Rydberg blockade on a king's graph with vacancies (14 atoms), at detuning Δ = 1

14 atoms sit on a square grid of spacing 1 (dots are empty):
  1  2  3  4  5
  6  .  7  8  9
 10 11 12 13 14
A radius of 1.6 blockades 30 pairs. No such pair may be doubly excited. In units of half the Rabi frequency, H = −Σ σˣᵢ − Δk on the allowed configurations, where k counts excited atoms and Δ = 1. Bound the lowest energy E₀.

Bounds, including those on Hψ/ψ, ⟨k⟩ and the cliques' levels, are rounded outwards (lower ones down, upper ones up). Widths come from the printed bounds.

Keeping the blockade only inside the cliques {1}, {2,3,7}, {4,5}, {6,10,11}, {8,9,13,14}, {12} enlarges the space, which can only lower the energy. Each clique is then a superatom whose drive grows as √size, with lowest level −(1 + √(1 + 4×4))/2 > −2.562, −(1 + √(1 + 4×3))/2 > −2.303, −(1 + √(1 + 4×2))/2 = −2 and −(1 + √(1 + 4×1))/2 > −1.619, so E₀ ≥ −2.562 − 2×2.303 − 2 − 2×1.619 = −12.406.

Off-diagonal elements are ≤ 0, so E₀ ≥ min Hψ/ψ for any ψ > 0 (Barta). The N(k) configurations with k excitations leave at most F(k) atoms free to be excited. Take ψ = 0.9ᵏ. Then Hψ/ψ (last column) is lowest for an excited set that leaves the most free:
k | N | such a set | its free atoms | F | −k/0.9 − k − 0.9F ≥
0 | 1 | {} | {1…14} | 14 | −12.6
1 | 14 | {1} | {3,4,5,7…14} | 11 | −12.02
2 | 61 | {1,10} | {3,4,5,7,8,9,12,13,14} | 9 | −12.33
3 | 101 | {1,3,5} | {10…14} | 5 | −10.84
4 | 65 | {1,3,5,10} | {12,13,14} | 3 | −11.15
5 | 15 | {1,3,5,10,12} | {14} | 1 | −11.46
6 | 1 | {1,3,5,10,12,14} | {} | 0 | −12.67
So this ψ gives E₀ ≥ −12.67. From above, ψ = 1ᵏ weights the rows by N×1ᵏ ≈ 1, 14, 61, 101, 65, 15, 1. The unrounded weights give ⟨k⟩ ≥ 3.023, so E₀ ≤ −(1 + 2/1)⟨k⟩ ≤ −9.06.

Now let ψ be any function of k. Barta gives E₀ ≥ −11.36 if every ratio r(k) = ψ(k+1)/ψ(k) has F(k)r(k) ≤ 11.36 − k − k/r(k−1). Rounding each down:
  r(0) = 11.36/14 → 0.811
  r(1) = (11.36 − 1 − 1/0.811)/11 → 0.829
  r(2) = (11.36 − 2 − 2/0.829)/9 → 0.771
  r(3) = (11.36 − 3 − 3/0.771)/5 → 0.893
  r(4) = (11.36 − 4 − 4/0.893)/3 → 0.96
  r(5) = (11.36 − 5 − 5/0.96)/1 → 1.151
and finally 11.36 − 6 − 6/1.151 ≈ 0.15 ≥ 0. This is a tridiagonal eigenproblem with squared off-diagonals (k+1)F(k) = 14, 22, 27, 20, 15, 6. Rayleigh's upper bound replaces F(k) by its mean (k+1)N(k+1)/N(k), giving 14, 2²×61/14 ≈ 17.4, 3²×101/61 ≈ 14.9, 4²×65/101 ≈ 10.3, 5²×15/65 ≈ 5.77, 6²×1/15 ≈ 2.40.

Or each excited atom brings its own factor:
atoms | neighbours | factor | true occupation ≈
1, 10 | 1: {2,6} | 1.21 | 0.63
5, 14 | 5: {4,8,9} | 1.21 | 0.62
2, 11 | 2: {1,3,6,7} | 0.6 | 0.03
3, 12 | 3: {2,4,7,8} | 1.21 | 0.58
6 | 6: {1,2,10,11} | 0.38 | 0.02
4, 13 | 4: {3,5,7,8,9} | 0.56 | 0.03
9 | 9: {4,5,8,13,14} | 0.38 | 0.02
7 | 7: {2,3,4,8,11,12,13} | 0.38 | 0.02
8 | 8: {3,4,5,7,9,12,13,14} | 0.22 | 0.001
Of the 258 configurations, none is worse than the first of these three:
  {1,3,5,10,12,14} excited, none free: −6 − 6/1.21 ≥ −10.959
  none excited, all free: −6×1.21 − 2×0.6 − 2×0.56 − 3×0.38 − 0.22 ≥ −10.940
  {3,5,6,12,14} excited, none free: −5 − 4/1.21 − 1/0.38 ≥ −10.938
So E₀ ≥ −10.959, against −12.67 with one factor.

Barta's and Rayleigh's bounds, each optimized separately, with parameters counted after symmetry and widths relative to the 4.0226 that driving provably gains below −6:
  ψ(k), from the two tridiagonal eigenvalues (6 parameters): [−11.3517, −9.1896], 54%
  a factor per excited atom (9 parameters): [−10.9424, −10.0033], 23%
  × a function of k (14 parameters): [−10.4472, −10.0110], 11%
  × a factor per free atom (21 parameters): [−10.1250, −10.0214], 2.6%
  × pair factors at distance 2 in the blockade graph (37 parameters): [−10.0600, −10.0219], 0.95%
  eigenvector (all 258 configurations): [−10.0227, −10.0226]

Eigenvectors also give E₀ ≥ −9.1164 at Δ = 0.75 and −11.035 at 1.25. By concavity in Δ, the ground state's ⟨k⟩ lies between 4(10.0226 − 9.1164) = 3.6248 and 4(11.035 − 10.0226) = 4.0496.